Relaxation rate of a birth–death process with stimulated and spontaneous emission

A count n = 0, 1, 2, … rises by one at rate b(n) = (n + 1) (stimulated and spontaneous emission) and falls by one at rate d(n) = 2n/(n + 3) + 0.1n(n + 3) (Michaelis–Menten removal + recombination with an excess partner). Bound the generator's gap Δ, with no cut-off on n.

Bounds are rounded outwards (lower ones down, upper ones up), and the constant B in Hardy's inequality is rounded up. Percentages come from the printed bounds.

For any observable f, the differences f(n+1) − f(n) decay under a tridiagonal matrix whose row n is −d(n), a(n) = b(n) + d(n+1), −b(n+1). Constants drop out, so its lowest level is Δ. A positive trial vector with successive ratios v(n) gives Chen's Barta-type bound Δ ≥ inf κ(n), κ = a(n) − d(n)/v(n−1) − b(n+1)v(n).
With v = 1, κ = (n³ + 4n² − 9n − 6)/[5(n + 3)(n + 4)], and runs −0.1, −0.1, 0, 1/7, 43/140, 29/60, …. Its least value is at n = 0, and gives no bound.

From π(n+1)/π(n) = b(n)/d(n+1), the equilibrium π runs 0.086, 0.096, 0.106, 0.114, 0.116, 0.110, 0.098, 0.082, 0.064, 0.047, 0.032, 0.021, 0.013, 0.0074, 0.0041, 0.0021, …, with median 4. Hardy's inequality gives Δ ≥ 1/(4B), where B is the largest product of a tail's probability and the resistance Σ1/(πb) between it and the median. From the unrounded π, the largest on each side are 0.182 × 10.5 for n ≤ 1 and 0.274 × 4.70 for n ≥ 7. So Δ ≥ 1/(4 × 1.92) ≥ 0.130.

To force κ ≥ x, take p(n) = b(n+1)v(n) from the pivots p(n) = a(n) − x − b(n)d(n)/p(n−1):
n | b | d | a | p at x = 0.39, rounded down | at 0.41, up
0 | 1 | 0 | 1.9 | 1.51 | 1.49
1 | 2 | 0.9 | 3.8 | 2.21 | 2.19
2 | 3 | 1.8 | 5.8 | 2.96 | 2.93
3 | 4 | 2.8 | 278/35 | 3.76 | 3.72
4 | 5 | 138/35 | 10.25 | 4.61 | 4.55
5 | 6 | 5.25 | 191/15 | 5.51 | 5.41
6 | 7 | 101/15 | 15.4 | 6.45 | 6.28
7 | 8 | 8.4 | 1004/55 | 7.44 | 7.15
8 | 9 | 564/55 | 21.3 | 8.5 | 7.99
9 | 10 | 12.3 | 319/13 | 9.67 | 8.74
10 | 11 | 189/13 | 979/35 | 11 | 9.27
11 | 12 | 594/35 | 31.6 | 12.6 | 9.23
12 | 13 | 19.6 | 35.425 | 14.8 | 7.41
13 | 14 | 22.425 | 3353/85 | – | −3.33
As p(12) ≥ b(13), continue with v = 1. Then κ(13 + j) − 0.39 ≥ (20j³ + 821j² + 10753j + 44392)/[100(j + 16)(j + 17)] ≥ 0, so Δ ≥ 0.39. The pivot −3.33 shows that a finite block has a level at or below 0.41, so Δ ≤ 0.41.

The same two tests, with x optimized:
pivots kept | tail v | Δ ≥ | Δ ≤ | width over the best upper bound | seconds
3 | 1 | none | 0.900 | – | 0.1
6 | 1 | 0.199 | 0.552 | 88% | 0.1
9 | 1 | 0.356 | 0.446 | 22% | 0.1
13 | 1 | 0.3976 | 0.4060 | 2.1% | 0.1
16 | 1 | 0.40003 | 0.40100 | 0.24% | 0.1
19 | 1 | 0.400234 | 0.400312 | 0.019% | 0.09
22 | 1 | 0.400247 | 0.400252 | 0.0012% | 0.1

So 0.400247 ≤ Δ ≤ 0.400252, a width of 0.0012% of the upper bound. Hardy reaches 32% of that bound. The test function n has ⟨b⟩/Var n ≈ 5.678/10.33, about 1.37 times that bound (uncertified).